A particle in a polyomino of 22 squares

· · · A · · · · · ·
· B C D · · · · E ·
F G H I J K L M N O
· P Q R S · · · · ·
· · T U V · · · · ·

A to V are unit squares. Bound the lowest eigenvalue λ of the continuum −∇² in the lettered region, with ψ = 0 on its walls. Where is the coarse lower bound's slack?

Bounds are rounded outwards (lower ones down, upper ones up). Gaps come from the printed bounds.

Enlarging the region lowers λ, so the enclosing 10×5 box gives λ ≥ π²(1/100 + 1/25) ≥ 0.4934. Rounding it into a disc of the same area 22 also lowers it (Faber–Krahn), so λ ≥ 2.4048²π/22 ≥ 0.8258. Along a wall-to-wall chord of length ℓ, the kinetic energy is at least π²/ℓ² per unit probability. Summed over the axis-parallel chords through a point, 1/ℓ² is 1/100 + 1/25 = 1/20 in I; 1/100 + 1/16 = 29/400 in H; 1/25 + 1/16 = 41/400 in R; 1/100 + 1/9 = 109/900 in G and J; 1/16 + 1/16 = 1/8 in Q; 1/25 + 1/9 = 34/225 in D and U; and no less in A, B, C, E, F, K, L, M, N, O, P, S, T and V. So λ ≥ π²/20 ≥ 0.4934.

The inscribed 3×3 rectangle BCDGHIPQR gives λ ≤ 2π²/9 ≤ 2.194. A better trial state mixes the normalized ground states of three rectangles, each extended by zero: u₁ on BCDGHIPQR (3×3, level 2.194), u₂ on HIJQRSTUV (3×3, level 2.194) and u₃ on GHIJPQRS (4×2, level 3.085). Where they overlap, (∫uᵢuⱼ, ∫∇uᵢ·∇uⱼ) is (0.370, 0.0771) for u₁u₂; (0.723, 1.23) for u₁u₃ and u₂u₃. These are rounded to the safe side, and ψ = 10u₁ + 10u₂ − u₃ has ∫ψ² ≥ 246.08 and ∫|∇ψ|² ≤ 408.105, so λ ≤ 1.659.

Hersch's method gives each shared edge its own number p, and adds p∫ψ² over that edge to the energy on one side and −p∫ψ² on the other, which changes nothing in total. Each square then separates into intervals with these Robin coefficients at their ends (∞ at walls), and λ is at least the lowest square's level. The table gives each interval's two coefficients and its ground state, with rounded constants and coordinates measured within the square, and adds up the exact levels, each rounded down.

square | x ends: ground state | y ends: ground state | level ≥
A | (∞, ∞): sin(πx) | (−2.93, ∞): sinh(2.91(1−y)) | 9.869 − 8.485 = 1.384
B | (∞, −0.57): sin(1.09x) | (−0.93, ∞): sin(0.455(1−y)) | 1.184 + 0.207 = 1.391
C | (0.57, 0.06): cos(0.738x − 0.66) | (−0.7, ∞): sin(0.921(1−y)) | 0.545 + 0.847 = 1.392
D | (−0.06, ∞): sin(1.53(1−x)) | (−1.13, 2.93): sinh(0.983(1−y) + 0.35) | 2.345 − 0.966 = 1.379
E | (∞, ∞): sin(πx) | (−2.93, ∞): sinh(2.91(1−y)) | 9.869 − 8.485 = 1.384
F | (∞, −2.93): sinh(2.91x) | (∞, ∞): sin(πy) | −8.485 + 9.869 = 1.384
G | (2.93, −0.65): sin(0.460x + 0.16) | (0.42, 0.93): cos(1.08y − 0.37) | 0.212 + 1.168 = 1.380
H | (0.65, 0.12): cos(0.817x − 0.67) | (0.12, 0.7): cos(0.838y − 0.14) | 0.668 + 0.702 = 1.370
I | (−0.12, 1.16): cos(0.813x + 0.15) | (−0.07, 1.13): cos(0.846y + 0.083) | 0.660 + 0.715 = 1.375
J | (−1.16, 2.91): sinh(1.03(1−x) + 0.37) | (−0.02, ∞): sin(1.56(1−y)) | −1.052 + 2.427 = 1.375
K | (−2.91, 2.91): exp(−2.91x) | (∞, ∞): sin(πy) | −8.469 + 9.869 = 1.400
L | (−2.91, 2.91): exp(−2.91x) | (∞, ∞): sin(πy) | −8.469 + 9.869 = 1.400
M | (−2.91, 2.15): cosh(2.91(1−x) + 0.95) | (∞, ∞): sin(πy) | −8.484 + 9.869 = 1.385
N | (−2.15, 2.93): sinh(2.14(1−x) + 0.93) | (∞, 2.93): sin(2.45y) | −4.583 + 5.982 = 1.399
O | (−2.93, ∞): sinh(2.91(1−x)) | (∞, ∞): sin(πy) | −8.485 + 9.869 = 1.384
P | (∞, −1.05): sinh(0.389x) | (∞, −0.42): sin(1.25y) | −0.152 + 1.551 = 1.399
Q | (1.05, −0.07): cos(0.822x − 0.91) | (1.24, −0.12): cos(0.835y − 0.98) | 0.675 + 0.697 = 1.372
R | (0.07, 0.74): cos(0.820x − 0.085) | (0.79, 0.07): cos(0.839y − 0.76) | 0.671 + 0.703 = 1.374
S | (−0.74, ∞): sin(0.861(1−x)) | (0.77, 0.02): cos(0.795y − 0.77) | 0.740 + 0.631 = 1.371
T | (∞, −0.16): sin(1.46x) | (∞, −1.24): sinh(0.869y) | 2.136 − 0.756 = 1.380
U | (0.16, 0.75): cos(0.883x − 0.18) | (∞, −0.79): sin(0.777y) | 0.780 + 0.604 = 1.384
V | (−0.75, ∞): sin(0.845(1−x)) | (∞, −0.77): sin(0.812y) | 0.713 + 0.659 = 1.372

Hence λ ≥ 1.370, set by H. Subdividing tightens this. Each row below uses the optimal p on its grid for the lower bound, and Rayleigh–Ritz with piecewise biquadratic functions for the upper one. Graded parts grow as 1:3:5:… from both ends.

parts per side | numbers p | functions | lower | upper | gap/upper | time
1 | 28 | 57 | 1.376 | 1.481 | 7.1% | 9 ms
2 equal | 144 | 289 | 1.413 | 1.470 | 3.9% | 20 ms
4 equal | 640 | 1281 | 1.438 | 1.465 | 1.8% | 60 ms
8 equal | 2688 | 5377 | 1.451 | 1.463 | 0.82% | 0.2 s
8 graded | 2688 | 5377 | 1.4557 | 1.4619 | 0.42% | 0.2 s
16 graded | 11008 | 22017 | 1.4598 | 1.4617 | 0.13% | 1.4 s

The certificate's 1.370 closes 86% of the gap between Faber–Krahn's 0.8258 and the upper bound 1.4617.

With undivided squares, the best p makes all 22 levels equal, and their Lagrange multipliers act as probabilities. On the best trial state the 22 inequalities have a total slack of 1.4617 − 1.376 ≈ 0.086. The shares, uncertified, are:

square | multiplier | trial probability | slack
H | 19.5% | 20.1% | 1.7%
R | 17.8% | 18.6% | 1.4%
I | 15.4% | 15.6% | 28.3%
Q | 15.4% | 15.4% | 28.5%
G | 6.2% | 5.6% | 10.9%
C | 4.9% | 4.7% | 0.9%
S | 4.3% | 4.2% | 0.9%
U | 4.0% | 4.1% | 0.3%
D | 2.7% | 2.5% | 7.4%
P | 2.5% | 2.4% | 5.6%
J | 2.6% | 2.4% | 7.1%
T | 2.1% | 2.0% | 4.0%
B | 1.4% | 1.3% | 0.8%
V | 1.0% | 1.0% | <0.1%
F | 0.2% | 0.1% | 1.0%
A, K (each) | <0.1% | <0.1% | 0.6%
the other five together | <0.1% | <0.1% | <0.1%